A two-electron CdTe quantum dot in a magnetic field

Two electrons move in a continuous plane with ħω₀ = 3 meV of parabolic confinement and a perpendicular field of 7 T. CdTe is modelled by one band with m* = 0.096, dielectric constant 10.2 and |g*| = 1.6, taking 1 hartree = 27211.4 meV and μ_B = 0.057884 meV/T as exact. Is the ground state a singlet or a triplet?

Bounds on ε, on energies and on the fields at which levels change order are rounded outwards (lower ones down, upper ones up). Percentages come from the printed bounds.

In meV, ½ħω_c = 0.057884 × 7/0.096 = 4.22071, ħω = √(3² + 4.22071²) = 5.17826, and the effective hartree is 27211.4 × 0.096/10.2² = 25.1086. So the relative motion is p² + r²/4 + λ/r with λ = √(25.1086/5.17826) = 2.20201. If λ/r raises its lowest level of angular momentum m by ε, the energy is 5.17826(2 + m + ε) − 4.22071m, less 1.6 × 0.057884 × 7 = 0.64830 for the triplets of odd m. Only m ≥ 0 can win.

In the free state, Bazley gives ε ≥ min(λ/⟨r⟩, 2), and first order ε ≤ λ⟨r⟩/(2m + 1). The tangent 1/r ≥ 3/2a − r²/2a³ leaves an oscillator.
m | ⟨r⟩ | Bazley | a | tangent | first order
0 | √(π/2) | 1.756 | 1.9 | 1.7384 + 1(√0.3579 − 1), so 1.336 | 2.760
1 | (3/2)√(π/2) | 1.171 | 2.3 | 1.4361 + 2(√0.6380 − 1), so 1.033 | 1.380
2 | (15/8)√(π/2) | 0.937 | 2.6 | 1.2704 + 3(√0.7494 − 1), so 0.867 | 1.035
3 | (35/16)√(π/2) | 0.803 | 3 | 1.1010 + 4(√0.8369 − 1), so 0.760 | 0.863
4 | (315/128)√(π/2) | 0.713 | 3.3 | 1.0009 + 5(√0.8775 − 1), so 0.684 | 0.755

Now let f be that state times n powers of r. Rayleigh–Ritz gives upper bounds, and the inner projection λ/r ≥ λ|g⟩⟨g|r|g⟩⁻¹⟨g|, on the functions g = (free Hamiltonian − energy)f, gives lower ones.
m | at λ = 0 | simple bounds | n = 8
0 | 10.357 | [19.449, 24.649] | [19.92945, 19.92946]
1 | 10.666 | [16.729, 17.812] | [17.12154, 17.12155]
2 | 12.272 | [17.123, 17.632] | [17.37462, 17.37463]
3 | 12.581 | [16.739, 17.050] | [16.91540, 16.91541]
4 | 14.187 | [17.878, 18.097] | [18.01491, 18.01492]
The tangent at a = 3.6 puts m = 5 above 17.744 even with the Zeeman term, and rises by about 0.71 for each further m. So the ground state is the m = 3 triplet, with the m = 2 singlet 0.45921 to 0.45923 meV higher. Of the listed m, the simple bounds would leave m = 1 and 3 open.

The first five m have these energies at other fields, where a higher m may lie lower.
B (T) | ħω | λ | m = 0 | m = 1 | m = 2 | m = 3 | m = 4
0 | √(9 + 0²) = 3.000 | 2.893 | [12.774, 12.775] | [13.783, 13.784] | [15.829, 15.830] | [18.270, 18.271] | [20.895, 20.896]
1.75 | √(9 + 1.055²) = 3.180 | 2.810 | [13.391, 13.392] | [13.263, 13.264] | [14.559, 14.560] | [15.943, 15.944] | [17.843, 17.844]
3.5 | √(9 + 2.110²) = 3.668 | 2.616 | [15.034, 15.035] | [13.914, 13.915] | [14.709, 14.710] | [15.312, 15.313] | [16.775, 16.776]
10.5 | √(9 + 6.331²) = 7.006 | 1.893 | [25.577, 25.578] | [21.319, 21.320] | [21.335, 21.336] | [20.125, 20.126] | [21.176, 21.177]
14 | √(9 + 8.44142²) = 8.95866 | 1.674 | [31.387, 31.388] | [25.818, 25.819] | [25.739, 25.740] | [23.913, 23.914] | [25.045, 25.046]
21 | √(9 + 12.66²) = 13.01 | 1.389 | [42.956, 42.957] | [35.024, 35.025] | [34.957, 34.958] | [32.077, 32.078] | [33.541, 33.542]

These selected pairs of levels provably change order:
m | n | between (T) | width/upper end | time
0 and 1 | 2 | 1.26 and 2.50 | 50% | 0.43 s
0 and 1 | 3 | 1.5398 and 1.5409 | 0.071% | 0.28 s
0 and 1 | 4 | 1.54024 and 1.54026 | 0.0013% | 0.26 s
1 and 3 | 8 | 6.42607 and 6.42608 | 0.00016% | 0.27 s
1 and 2 | 8 | 10.89518 and 10.89519 | 9.2×10⁻⁵% | 0.34 s